From DQ towards DQG, one inequality at a time: trans-diazene (HNNH), (6e, 6o)

The model geometry is planar C2h, with these bond lengths in Å: N1–N2 1.23; N1–H1, N2–H2 1.04. Angle: H1–N1–N2 107°. Dihedral: H1–N1–N2–H2 180°. H is the Coulomb Hamiltonian of 6 electrons in the 6 natural orbitals of a ¹Ag CASSCF/cc-pVDZ solution, with 5 inner orbitals (3 ag, 2 bu) kept full. This finite model is defined by its integrals in double precision, and its lower bounds say nothing about the continuum.

Orbitals (C2h labels; main atomic weights):
1 (bu): mixed; N 2p 58%, H 1s 30%
2 (ag): mixed; N 2p 52%, H 1s 44%
3 (au): π(N1–N2); N 2p 99%
4 (bg): π*(N1–N2); N 2p 100%
5 (ag): σ*(N–H); H 1s 50%, N 2p 37%
6 (bu): σ*(N–H); H 1s 65%, N 2p 20%

The determinant Φ with occupations |222000⟩ lies at −110.0055 hartree. E is H's lowest singlet eigenvalue, in millihartree (mEh) from there, and −E will be called the correlation energy. Starting from the DQ lower bound, how much does each short violated inequality of type G buy?

Energy bounds are rounded outwards (lower ones down, upper ones up). The gaps and percentages that follow come from the printed numbers.

⟨H⟩ is linear in the one- and two-electron density matrices (the moments), so its minimum under conditions that every state obeys is a lower bound, here certified in interval arithmetic. The minimizing moments are called the optimum. With annihilators a, occupations n = a†a and their total N, ⟨B†B⟩ ≥ 0 for any linear combination B of monomials aa (D), a†a† (Q) or a†a (G). The moments are spin-invariant, and obey the sum rules ⟨X(N − 6)⟩ = ⟨XS_z⟩ = 0 for X = 1 or a†a.

Full CI (52 ¹Ag functions) gives a state Ψ with the leading weights |222000⟩ 0.930, |220200⟩ 0.044, |112011⟩ 0.0096, |121110⟩ 0.0035, |202002⟩ 0.0035, |202020⟩ 0.0032 and occupations 1.978, 1.974, 1.905, 0.095, 0.024, 0.024. Ψ proves E ≤ −90.08 and is numerically exact, so a lower bound's gap to that is its own slack. DQ gives E ≥ −235.8, a gap of 162% of the correlation energy, and DQG gives E ≥ −95.98 (6.5%, in 0.06 s). Each step below finds a few monomials that expose a violation in the last optimum, imposes the condition on all their combinations (a small block of its matrix), and minimizes again. Progress is given as a share of the way from DQ to DQG. Moments are uncertified, and those of the DQ optimum include the occupations 1.846, 1.847, 1.847, 0.153, 0.154, 0.153.

Step 1. The optimum violates G on orbitals 3 [π(N1–N2)] and 4 [π*(N1–N2)]. Take B₁ = a†₄↓a₃↓ and B₂ = a†₃↑a₄↑.
rounded mean of | Ψ | DQ
B₁†B₁ = n₃↓(1−n₄↓) = n₃↓ − n₃↓n₄↓ | 0.952 | 0.836
B₂†B₂ = (1−n₃↑)n₄↑ = n₄↑ − n₃↑n₄↑ | 0.047 | −0.011
B₁†B₂ = a†₃↓a₄↓a†₃↑a₄↑ = a†₃↑a†₃↓a₄↓a₄↑ | −0.206 | −0.346
The last column's −0.011 for B₂ is already impossible, and the cross term makes it worse. For B = B₁ + 2B₂, ⟨B†B⟩ = 0.836 − 4×0.011 − 4×0.346 = −0.592, against 0.316 in Ψ. Then E ≥ −226.1, up by 9.7, and 6.9% of the way.

Step 2. The optimum violates G on orbitals 1, 2 [mixed] and 5, 6 [σ*(N–H)]. Take B₁ = a†₁↑a₂↑ and B₂ = a†₆↓a₅↓.
rounded mean of | Ψ | after step 1
B₁†B₁ = (1−n₁↑)n₂↑ = n₂↑ − n₁↑n₂↑ | 0.011 | 0.000
B₂†B₂ = n₅↓(1−n₆↓) = n₅↓ − n₅↓n₆↓ | 0.012 | 0.000
B₁†B₂ = a†₂↑a₁↑a†₆↓a₅↓ = a†₂↑a†₆↓a₅↓a₁↑ | 0.005 | 0.066
In the last column B₁ has a mean square of about zero, which by Cauchy–Schwarz leaves no room for such a cross term. For B = B₁ − B₂, ⟨B†B⟩ = 0.000 + 0.000 − 2×0.066 = −0.132, against 0.013 in Ψ. Then E ≥ −226.0, up by 0.1, and 7.0% of the way.

Step 3. The optimum violates G on orbitals 5, 6 [σ*(N–H)]. Take B₁ = a†₅↑a₆↑ and B₂ = a†₆↓a₅↓.
rounded mean of | Ψ | after step 2
B₁†B₁ = (1−n₅↑)n₆↑ = n₆↑ − n₅↑n₆↑ | 0.012 | 0.000
B₂†B₂ = n₅↓(1−n₆↓) = n₅↓ − n₅↓n₆↓ | 0.012 | 0.000
B₁†B₂ = a†₆↑a₅↑a†₆↓a₅↓ = a†₆↑a†₆↓a₅↓a₅↑ | 0.005 | −0.061
In the last column B₁ has a mean square of about zero, which by Cauchy–Schwarz leaves no room for such a cross term. For B = B₁ + B₂, ⟨B†B⟩ = 0.000 + 0.000 − 2×0.061 = −0.122, against 0.034 in Ψ. Then E ≥ −224.4, up by 1.6, and 8.2% of the way.

Step 4. The optimum violates G on orbitals 1 [mixed], 3 [π(N1–N2)], 4 [π*(N1–N2)] and 5 [σ*(N–H)]. Take B₁ = a†₄↓a₃↓, B₂ = a†₁↑a₅↑ and B₃ = a†₃↑a₄↑.
rounded mean of | Ψ | after step 3
B₁†B₁ = n₃↓(1−n₄↓) = n₃↓ − n₃↓n₄↓ | 0.952 | 0.943
B₂†B₂ = (1−n₁↑)n₅↑ = n₅↑ − n₁↑n₅↑ | 0.006 | 0.058
B₃†B₃ = (1−n₃↑)n₄↑ = n₄↑ − n₃↑n₄↑ | 0.047 | 0.057
B₁†B₂ = a†₃↓a₄↓a†₁↑a₅↑ = −a†₁↑a†₃↓a₅↑a₄↓ | −0.034 | −0.219
B₁†B₃ = a†₃↓a₄↓a†₃↑a₄↑ = a†₃↑a†₃↓a₄↓a₄↑ | −0.206 | −0.232
B₂†B₃ = a†₅↑a₁↑a†₃↑a₄↑ = −a†₃↑a†₅↑a₄↑a₁↑ | 0.010 | −0.007
For B = B₁ + 2B₂ + 2B₃, the last column gives ⟨B†B⟩ = 0.943 + 4×0.058 + 4×0.057 − 4×0.219 − 4×0.232 − 8×0.007 = −0.457, against 0.284 in Ψ. Then E ≥ −217.5, up by 6.9, and 13% of the way.

Step 5. The optimum violates G on orbitals 1, 2 [mixed] and 5, 6 [σ*(N–H)]. Take B₁ = a†₅↑a₂↑, B₂ = a†₁↑a₆↑ and B₃ = a†₂↓a₅↓.
rounded mean of | Ψ | after step 4
B₁†B₁ = n₂↑(1−n₅↑) = n₂↑ − n₂↑n₅↑ | 0.981 | 0.869
B₂†B₂ = (1−n₁↑)n₆↑ = n₆↑ − n₁↑n₆↑ | 0.005 | 0.058
B₃†B₃ = (1−n₂↓)n₅↓ = n₅↓ − n₂↓n₅↓ | 0.006 | 0.058
B₁†B₂ = a†₂↑a₅↑a†₁↑a₆↑ = −a†₁↑a†₂↑a₆↑a₅↑ | 0.006 | 0.225
B₁†B₃ = a†₂↑a₅↑a†₂↓a₅↓ = a†₂↑a†₂↓a₅↓a₅↑ | −0.057 | −0.184
B₂†B₃ = a†₆↑a₁↑a†₂↓a₅↓ = −a†₂↓a†₆↑a₅↓a₁↑ | −0.001 | 0.032
For B = B₁ − 2B₂ + 2B₃, the last column gives ⟨B†B⟩ = 0.869 + 4×0.058 + 4×0.058 − 4×0.225 − 4×0.184 − 8×0.032 = −0.559, against 0.781 in Ψ. Then E ≥ −216.4, up by 1.1, and 14% of the way.

Step 6. The optimum violates G on orbitals 3 [π(N1–N2)], 4 [π*(N1–N2)] and 5, 6 [σ*(N–H)]. Take B₁ = a†₄↓a₃↓, B₂ = a†₃↑a₄↑ and B₃ = a†₆↑a₅↑.
rounded mean of | Ψ | after step 5
B₁†B₁ = n₃↓(1−n₄↓) = n₃↓ − n₃↓n₄↓ | 0.952 | 0.930
B₂†B₂ = (1−n₃↑)n₄↑ = n₄↑ − n₃↑n₄↑ | 0.047 | 0.070
B₃†B₃ = n₅↑(1−n₆↑) = n₅↑ − n₅↑n₆↑ | 0.012 | 0.026
B₁†B₂ = a†₃↓a₄↓a†₃↑a₄↑ = a†₃↑a†₃↓a₄↓a₄↑ | −0.206 | −0.242
B₁†B₃ = a†₃↓a₄↓a†₆↑a₅↑ = a†₃↓a†₆↑a₅↑a₄↓ | 0.000 | −0.039
B₂†B₃ = a†₄↑a₃↑a†₆↑a₅↑ = a†₄↑a†₆↑a₅↑a₃↑ | 0.000 | −0.040
For B = B₁ + 3B₂ + 3B₃, the last column gives ⟨B†B⟩ = 0.930 + 9×0.070 + 9×0.026 − 6×0.242 − 6×0.039 − 18×0.040 = −0.612, against 0.247 in Ψ. Then E ≥ −213.1, up by 3.3, and 16% of the way.

Step 7. The optimum violates G on orbitals 2 [mixed] and 4 [π*(N1–N2)]. Take B₁ = a†₄↑a₄↓ and B₂ = a†₂↑a₂↓.
rounded mean of | Ψ | after step 6
B₁†B₁ = (1−n₄↑)n₄↓ = n₄↓ − n₄↑n₄↓ | 0.003 | 0.015
B₂†B₂ = (1−n₂↑)n₂↓ = n₂↓ − n₂↑n₂↓ | 0.006 | −0.003
B₁†B₂ = a†₄↓a₄↑a†₂↑a₂↓ = a†₂↑a†₄↓a₄↑a₂↓ | 0.000 | −0.021
The last column's −0.003 for B₂ is already impossible, and the cross term makes it worse. For B = B₁ + B₂, ⟨B†B⟩ = 0.015 − 0.003 − 2×0.021 = −0.030, against 0.009 in Ψ. Then E ≥ −212.8, up by 0.3, and 16% of the way.

Step 8. The optimum violates G on orbitals 1, 2 [mixed] and 5, 6 [σ*(N–H)]. Take B₁ = a†₆↑a₁↑, B₂ = a†₂↑a₅↑ and B₃ = a†₂↓a₅↓.
rounded mean of | Ψ | after step 7
B₁†B₁ = n₁↑(1−n₆↑) = n₁↑ − n₁↑n₆↑ | 0.982 | 0.912
B₂†B₂ = (1−n₂↑)n₅↑ = n₅↑ − n₂↑n₅↑ | 0.006 | 0.057
B₃†B₃ = (1−n₂↓)n₅↓ = n₅↓ − n₂↓n₅↓ | 0.006 | 0.057
B₁†B₂ = a†₁↑a₆↑a†₂↑a₅↑ = −a†₁↑a†₂↑a₆↑a₅↑ | 0.006 | 0.186
B₁†B₃ = a†₁↑a₆↑a†₂↓a₅↓ = −a†₁↑a†₂↓a₆↑a₅↓ | 0.053 | 0.186
B₂†B₃ = a†₅↑a₂↑a†₂↓a₅↓ = −a†₂↓a†₅↑a₅↓a₂↑ | 0.001 | −0.002
For B = B₁ − 2B₂ − 2B₃, the last column gives ⟨B†B⟩ = 0.912 + 4×0.057 + 4×0.057 − 4×0.186 − 4×0.186 − 8×0.002 = −0.136, against 0.802 in Ψ. Then E ≥ −212.5, up by 0.3, and 17% of the way.

Step 9. The optimum violates G on orbitals 1, 2 [mixed], 3 [π(N1–N2)] and 4 [π*(N1–N2)]. Take B₁ = a†₄↓a₃↓, B₂ = a†₃↑a₄↑ and B₃ = a†₁↑a₂↑.
rounded mean of | Ψ | after step 8
B₁†B₁ = n₃↓(1−n₄↓) = n₃↓ − n₃↓n₄↓ | 0.952 | 0.926
B₂†B₂ = (1−n₃↑)n₄↑ = n₄↑ − n₃↑n₄↑ | 0.047 | 0.073
B₃†B₃ = (1−n₁↑)n₂↑ = n₂↑ − n₁↑n₂↑ | 0.011 | 0.026
B₁†B₂ = a†₃↓a₄↓a†₃↑a₄↑ = a†₃↑a†₃↓a₄↓a₄↑ | −0.206 | −0.229
B₁†B₃ = a†₃↓a₄↓a†₁↑a₂↑ = a†₁↑a†₃↓a₄↓a₂↑ | 0.000 | 0.027
B₂†B₃ = a†₄↑a₃↑a†₁↑a₂↑ = a†₁↑a†₄↑a₃↑a₂↑ | 0.000 | 0.039
For B = B₁ + 3B₂ − 3B₃, the last column gives ⟨B†B⟩ = 0.926 + 9×0.073 + 9×0.026 − 6×0.229 − 6×0.027 − 18×0.039 = −0.421, against 0.238 in Ψ. Then E ≥ −211.2, up by 1.3, and 18% of the way.

Step 10. The optimum violates G on orbitals 1 [mixed], 3 [π(N1–N2)] and 6 [σ*(N–H)]. Take B₁ = a†₃↑a₆↓ and B₂ = a†₃↑a₁↓.
rounded mean of | Ψ | after step 9
B₁†B₁ = (1−n₃↑)n₆↓ = n₆↓ − n₃↑n₆↓ | 0.001 | 0.027
B₂†B₂ = n₁↓(1−n₃↑) = n₁↓ − n₁↓n₃↑ | 0.045 | −0.004
B₁†B₂ = (1 − n₃↑)a†₆↓a₁↓ | −0.001 | 0.032
The last column's −0.004 for B₂ is already impossible, and the cross term makes it worse. For B = B₁ − B₂, ⟨B†B⟩ = 0.027 − 0.004 − 2×0.032 = −0.041, against 0.048 in Ψ. Then E ≥ −211.0, up by 0.2, and 18% of the way.

Some later steps, taken in the same way:
step | type | the block's lowest eigenvalue | E ≥ | of the way | gap over −E
15 | G | −0.014 | −208.7 | 19% | 132%
20 | G | −0.0097 | −205.1 | 22% | 128%
30 | G | −0.0025 | −203.2 | 23% | 126%
37 | G | −0.00015 | −203.0 | 23% | 125%

At step 10, withdrawing the block of step 1, 2, 3, 4, 5, 6, 7, 8, 9 or 10 would cost under 0.1, under 0.1, 0.2, 9.8, 0.2, 2.0, under 0.1, 1.1, 1.5 or 0.2 mEh. After step 37 the search finds nothing more to add. After step 37, the whole matrix still has an eigenvalue of −0.21 in G.